The Neumann gap of a polyomino of 21 squares

· · · A B C D ·
· · E F G H · ·
· · I J K L M N
O P Q · R · S ·
· · T · U · · ·

With ∂ψ/∂n = 0 on the boundary of these 21 unit squares, the continuum −∇² has λ₁ = 0. Bound λ₂. Refine the bounds with high-order elements.

Bounds are rounded outwards (lower ones down, upper ones up). Widths come from the printed bounds.

Let m be the mean of ψ on a square. Over adjacent pairs, Σ(m − m′)² ≤ ∫|∇ψ|², and the variance within the squares is at most ∫|∇ψ|²/π². Adding the variances between and within them gives 1/λ₂ ≤ 1/a + 1/π², where a is the gap of the squares' graph Laplacian.

Dropping AF, CH, EI, FJ and HL leaves a tree. Join every pair of squares by its path. By Cauchy–Schwarz, 21/a is at most the largest total length of the paths through one link.

link | smaller side | sizes | each side's summed distances to it | total length
GK | ABCDEFGH | 8, 13 | 12, 31 | 8×13 + 13×12 + 8×31 = 508
JK | IJOPQT | 6, 15 | 13, 32 | 6×15 + 15×13 + 6×32 = 477
IJ | IOPQT | 5, 16 | 8, 47 | 5×16 + 16×8 + 5×47 = 443
IQ | OPQT | 4, 17 | 4, 63 | 4×17 + 17×4 + 4×63 = 388
BG | ABCD | 4, 17 | 4, 48 | 4×17 + 17×4 + 4×48 = 328
KL | LMNS | 4, 17 | 5, 42 | 4×17 + 17×5 + 4×42 = 321
LM | MNS | 3, 18 | 2, 59 | 3×18 + 18×2 + 3×59 = 267
PQ | OP | 2, 19 | 1, 81 | 2×19 + 19×1 + 2×81 = 219
BC | CD | 2, 19 | 1, 66 | 2×19 + 19×1 + 2×66 = 189
FG | EF | 2, 19 | 1, 53 | 2×19 + 19×1 + 2×53 = 163
KR | RU | 2, 19 | 1, 48 | 2×19 + 19×1 + 2×48 = 153
OP | O | 1, 20 | 0, 100 | 20 + 100 = 120
CD | D | 1, 20 | 0, 85 | 20 + 85 = 105
QT | T | 1, 20 | 0, 83 | 20 + 83 = 103
MN | N | 1, 20 | 0, 78 | 20 + 78 = 98
MS | S | 1, 20 | 0, 78 | 20 + 78 = 98
EF | E | 1, 20 | 0, 72 | 20 + 72 = 92
AB | A | 1, 20 | 0, 68 | 20 + 68 = 88
RU | U | 1, 20 | 0, 67 | 20 + 67 = 87
GH | H | 1, 20 | 0, 55 | 20 + 55 = 75

So a ≥ 21/508 and λ₂ ≥ 0.0411. The full Laplacian has the diagonal (2, 3, 3, 1, 2, 4, 4, 3, 3, 3, 4, 3, 3, 1, 1, 2, 3, 2, 1, 1, 1). With 0.113 taken off it, the pivots are 1.89, 2.36, 2.46, 0.481, 1.89, 2.67, 2.70, 1.40, 2.21, 1.61, 2.12, 0.856, 1.72, 0.305, 0.887, 0.760, −0.499, 6.42, 0.667, 0.047, 0.0063. Only Q's is negative, so a > 0.113 and λ₂ ≥ 0.111. From above, try a bilinear ψ with these corner values:

  ·   ·   ·  −1  −2  −5  −7  −7   ·
  ·   ·   4   1  −2  −5  −7  −7   ·
  ·   ·   6   4  −1  −6  −9 −14 −15
 23  21  15   9  −2  −5 −12 −14 −15
 23  21  18  17  −5  −5 −14 −14   ·
  ·   ·  19  19  −5  −5   ·   ·   ·

Summed from A to U, ∫|∇ψ|² = (34 + 54 + 24 + 0 + 76 + 124 + 100 + 52 + 406 + 444 + 100 + 172 + 96 + 6 + 24 + 144 + 280 + 36 + 16 + 16 + 0)/6 = 1102/3, ∫ψ² = (52 + 468 + 1308 + 1764 + 544 + 70 + 490 + 1666 + 2800 + 438 + 490 + 2386 + 5448 + 7572 + 17436 + 12726 + 7966 + 666 + 6568 + 11998 + 900)/36 = 20939/9 and ∫ψ = 1/4. Without its mean, ψ gives λ₂ ≤ 0.158. On triangles of diameter h, Crouzeix–Raviart elements with Liu's correction, and conforming linear ones, give these lower and upper bounds:

h | edges | lower | upper | width/upper | time
1 | 143 | 0.124 | 0.161 | 23% | 10 ms
1/2 | 538 | 0.134 | 0.149 | 10% | 20 ms
1/4 | 2084 | 0.1384 | 0.1441 | 4.0% | 50 ms
1/8 | 8200 | 0.1400 | 0.1424 | 1.7% | 0.3 s (also bounding λ₃ to λ₆)

The finest mesh also proves λ₃ ≥ ρ = 0.296. For a normalized trial state u of energy Λ < ρ and a field σ with div σ = −Λu and σ·n = 0 on the walls, let η² = ∫|σ − ∇u|². Lehmann–Goerisch gives 1/λ₂ ≤ 1/Λ + ρη²/(Λ²(ρ − Λ)).

degree | triangles | η² | lower | upper Λ | width/upper | time
2 | 84 | 0.00453 | 0.1360 | 0.1444 | 5.8% | 20 ms
3 | 324, graded | 5.61×10⁻⁵ | 0.14110 | 0.1412172 | 0.083% | 50 ms
4 | 564, graded | 1.53×10⁻⁶ | 0.1411749 | 0.1411779 | 0.0021% | 0.1 s